Free energy of a mixed-spin Heisenberg cluster on a 2×4 grid with both diagonals

Quantum spins a, d, e, h of size 1/2 and b, c, f, g of size 3/2 have H = ΣJ S·S′ = a·b + a·f + b·e + c·d + c·h + d·g + e·f + g·h − (a·e + b·c + b·f + b·g + c·f + c·g + d·h + f·g). With ħ and Boltzmann's constant 1, bound F = −T ln Z at T = 3.

Bounds are rounded outwards (lower ones down, upper ones up), and the gaps between them come from the printed numbers.

There are 2⁴ × 4⁴ = 4096 states. With X = S(S + 1) = 3/4 and 15/4, the means mₙ of Hⁿ over them are m₁ = 0, m₂ = ΣJ²XX′/3 = (8×(3/4)×(15/4) + 2×(3/4)² + 6×(15/4)²)/3 = 36 and, with twelve triangles, m₃ = (2/3)ΣΠ(JX) − ΣJ³XX′/6 = (2/3)(−4×135/64 − 4×675/64 − 4×3375/64) − (−63)/6 = −1311/8. Exact integer traces give the next ones as 134277/32, −375135/8, 7121013/8, −445210689/32.

Adding angular momenta, a·(b + f) ≥ −2, −a·e ≥ −1/4, −c·(b + g) ≥ −9/2, e·(b + f) ≥ −2, −f·(b + c + g) ≥ −27/4, −b·g ≥ −9/4, d·(c + g) ≥ −2, h·(c + g) ≥ −2 and −d·h ≥ −1/4, so H ≥ −22. Likewise b·(a + e) ≤ 3/2, −a·e ≤ 3/4, f·(a + e) ≤ 3/2, −c·(b + f + g) ≤ 33/4, −(b·f + b·g + f·g) ≤ 21/4, d·(c + g) ≤ 3/2, h·(c + g) ≤ 3/2 and −d·h ≤ 3/4, so H ≤ 21.

Z/4096 is the mean over the spectrum of φ(x) = exp(−(1/3)x), whose derivatives alternate in sign. A Gauss, Radau or Lobatto rule replaces the spectrum by a few weighted nodes with the same first K moments. It fixes none, one or both of those two ends as nodes, and the others are the roots of an orthogonal polynomial. By Hermite's remainder it overestimates Z if it has a node at −22, and otherwise underestimates it.
K = 2: Radau gives (9/130) φ(−22) + (121/130) φ(18/11) ≈ 106.0 + 0.5, so F ≥ −38.958.
   Radau gives (49/53) φ(−12/7) + (4/53) φ(21) ≈ 1.637 + 7×10⁻⁵, so F ≤ −26.432.
K = 3: Lobatto gives 0.044117 φ(−22) + 0.92286 φ(341/1136) + 0.033026 φ(21) ≈ 67.52 + 0.83 + 3×10⁻⁵, so F ≥ −37.628.
   Gauss, from the roots of 96x² + 437x − 3456, gives 0.3227 φ(−8.693) + 0.6773 φ(4.141) ≈ 5.851 + 0.170, so F ≤ −30.339.
K = 4: Radau, from the roots of 267152x² + 205068x − 7963059, gives 0.014161 φ(−22) + 0.4299 φ(−5.857) + 0.5559 φ(5.089) ≈ 21.673 + 3.029 + 0.102, so F ≥ −34.587.
   Radau, from the roots of 128152x² + 905050x − 4062001, gives 0.244714 φ(−10.1769) + 0.7476 φ(3.115) + 0.007717 φ(21) ≈ 7.276 + 0.265 + 7×10⁻⁶, so F ≤ −31.014.
K = 5: Lobatto, from the roots of x² + 2.92936x − 30.4561, gives 0.01045 φ(−22) + 0.35232 φ(−7.1744) + 0.6341 φ(4.245) + 0.003131 φ(21) ≈ 15.993 + 3.851 + 0.154 + 3×10⁻⁶, so F ≥ −33.941.
   Gauss, from the roots of x³ + 10.1621x² − 70.3010x − 201.962, gives 0.0899554 φ(−14.1266) + 0.51746 φ(−2.287) + 0.39258 φ(6.251) ≈ 9.978 + 1.109 + 0.049, so F ≤ −32.183.
K = 6: Radau, from the roots of x³ + 4.5753x² − 74.589x − 35.434, gives 0.005067 φ(−22) + 0.15591 φ(−11.041) + 0.5385 φ(−0.4632) + 0.3005 φ(6.928) ≈ 7.755 + 6.183 + 0.628 + 0.030, so F ≥ −32.996.
   Radau, from the roots of x³ + 13.08434x² − 49.66347x − 294.5864, gives 0.0677084 φ(−15.0822) + 0.457791 φ(−3.53209) + 0.473582 φ(5.52990) + 0.000918306 φ(21) ≈ 10.33 + 1.49 + 0.07 + 8×10⁻⁷, so F ≤ −32.380.

Twenty traces took 19 s. Gaps are relative to −T ln 4096 − F, which is 7.75 at the last row's midpoint, and some odd K are skipped.
K | F ≥ | F ≤ | gap
6 | −32.996 | −32.380 | 7.9%
7 | −32.861 | −32.626 | 3.0%
8 | −32.732 | −32.663 | 0.89%
9 | −32.717 | −32.696 | 0.27%
10 | −32.7059 | −32.7007 | 0.067%
12 | −32.70405 | −32.70377 | 0.0036%
14 | −32.703942 | −32.703931 | 0.00014%
15 | −32.7039391 | −32.7039370 | 2.7×10⁻⁵%
For the lower bound at K = 6, the bond-by-bond floor −24 gives −33.180, and the floor −21.37 from a certified diagonalization gives −32.944.

The susceptibility has χT = tr M²e^(−H/T)/Z, with M = ΣSᶻ. The same rules bound that trace, on the spectrum weighted by M², and it is divided by the opposite bound on Z. The mean of M² over all states is ΣX/3 = 6, that of M²H is (2/9)ΣJXX′ = −14, and higher powers of H give 1061/4, −37511/16, 593091/16, −8062889/16. With K = 12:
T | F ≥ | F ≤ | χT ≥ | χT ≤
12 | −101.505 | −101.504 | 7.304 | 7.305
6 | −53.610 | −53.609 | 8.602 | 8.603
3 | −32.705 | −32.703 | 9.487 | 9.489
3/2 | −25.37 | −25.32 | 7.81 | 8.22
3/4 | −23.27 | −22.81 | 3.71 | 12.30